Spectral gap of a quantum graph with 13 vertices and 18 wires

The wires are AB, AF, AL, BC, BE, CD, CF, DG, DM, EG, EH, FI, FK, GJ, HI, HJ, IK, JK of length 1. The Hamiltonian is −d²/dx², with ψ continuous and outgoing slopes that add up to zero at each vertex, so λ₁ = 0. Bound the gap λ₂. Does an extra wire raise it or lower it?

Bounds are rounded outwards (lower ones down, upper ones up). Percentages and ratios come from the printed bounds.

Cutting AL or DM disconnects the graph, so rearrangement compares it only with an interval of the same length 18 (Nicaise): λ₂ ≥ π²/324 ≥ 0.0304.

From above, take ψ linear on each wire, with A = −8, B = −2, C = 1, D = 9, E = 2, F = −4, G = 6, H = 1, I = −3, J = 2, K = −2, L = −11, M = 12.

wire | ℓ | ∫ψ′² | ∫ψ | ∫ψ²
AB | 1 | 36 | −5 | 28
AF | 1 | 16 | −6 | 112/3
AL | 1 | 9 | −19/2 | 91
BC | 1 | 9 | −1/2 | 1
BE | 1 | 16 | 0 | 4/3
CD | 1 | 64 | 5 | 91/3
CF | 1 | 25 | −3/2 | 13/3
DG | 1 | 9 | 15/2 | 57
DM | 1 | 9 | 21/2 | 111
EG | 1 | 16 | 4 | 52/3
EH | 1 | 1 | 3/2 | 7/3
FI | 1 | 1 | −7/2 | 37/3
FK | 1 | 4 | −3 | 28/3
GJ | 1 | 16 | 4 | 52/3
HI | 1 | 16 | −1 | 7/3
HJ | 1 | 1 | 3/2 | 7/3
IK | 1 | 1 | −5/2 | 19/3
JK | 1 | 16 | 0 | 4/3
all | 18 | 265 | 3/2 | 1297/3

With its mean removed, λ₂ ≤ 265/(1297/3 − (3/2)²/18) = 6360/10373 ≤ 0.6132.

On all such functions, ∫ψ′² − 0.6∫ψ² has the diagonal (2.4, 2.4, 2.4, 2.4, 2.4, 3.2, 2.4, 2.4, 2.4, 2.4, 2.4, 0.8, 0.8) and the off-diagonals −1.1 for ℓ = 1. Of its pivots 2.40, 1.90, 1.76, 1.71, 1.44, 0.325, −6.51, 2.96, 2.63, 2.28, 2.05, 0.088, 0.024, one is negative, so these functions' gap exceeds 0.6. The rest of a general ψ vanishes at the vertices, adds its energy without a cross term, and costs at least π². By Cauchy–Schwarz, 1/λ₂ ≤ 1/0.6 + 1/π², so λ₂ ≥ 0.5656. Dividing the wires into equal elements, the same two arguments give:

length | nodes | lower | upper | width/upper | time
1 | 13 | 0.573 | 0.609 | 5.9% | 1 ms
1/2 | 31 | 0.5787 | 0.5874 | 1.5% | 2 ms
1/4 | 67 | 0.5799 | 0.5821 | 0.38% | 5 ms
1/8 | 139 | 0.58021 | 0.58076 | 0.095% | 10 ms

On a wire of length ℓ, a solution of energy k² is fixed by its end values, which allows an exact count. The number of levels below k² is Σ⌊kℓ/π⌋ plus the number of negative Gaussian pivots of the vertex matrix with diagonal Σ cot kℓ and off-diagonals −1/sin kℓ.

Here every kℓ is below π, so only the pivots count.

k | pivots, A to M | count
0.76178 | 3.15, 2.48, 2.30, 2.23, 1.86, 0.297, −13.7, 3.77, 3.37, 2.91, 2.62, 0.093, 1.8×10⁻⁵ | 1
0.76179 | 3.15, 2.48, 2.30, 2.23, 1.86, 0.297, −13.7, 3.76, 3.37, 2.91, 2.62, 0.093, −4.6×10⁻⁵ | 2

The count alone gives 0.580308 ≤ λ₂ ≤ 0.580325, and its lower bound is 19 times the first one.

An extra wire adds both a connection and some length. The same count is repeated for four of the 78 pairs of vertices, starting where the trial ψ differs most.

added | ℓ | trial ψ at its vertices | new λ₂ ≥ | new λ₂ ≤ | change of midpoint
LM | 1 | −11, 12 | 0.51832 | 0.51833 | −11%
LM | 3 | −11, 12 | 0.31715 | 0.31716 | −45%
LM | 8 | −11, 12 | 0.12031 | 0.12032 | −79%
EM | 1 | 2, 12 | 0.57789 | 0.57790 | −0.42%
EM | 3 | 2, 12 | 0.40005 | 0.40006 | −31%
EM | 8 | 2, 12 | 0.13939 | 0.13940 | −76%
CF | 1 | 1, −4 | 0.58817 | 0.58818 | +1.4%
CF | 3 | 1, −4 | 0.53976 | 0.53977 | −7.0%
CF | 8 | 1, −4 | 0.17491 | 0.17492 | −70%
BF | 1 | −2, −4 | 0.56625 | 0.56626 | −2.4%
BF | 3 | −2, −4 | 0.50725 | 0.50726 | −13%
BF | 8 | −2, −4 | 0.17736 | 0.17737 | −69%

Among these, the largest rise is 1.4%, for CF of length 1, and the largest fall is 79%, for LM of length 8.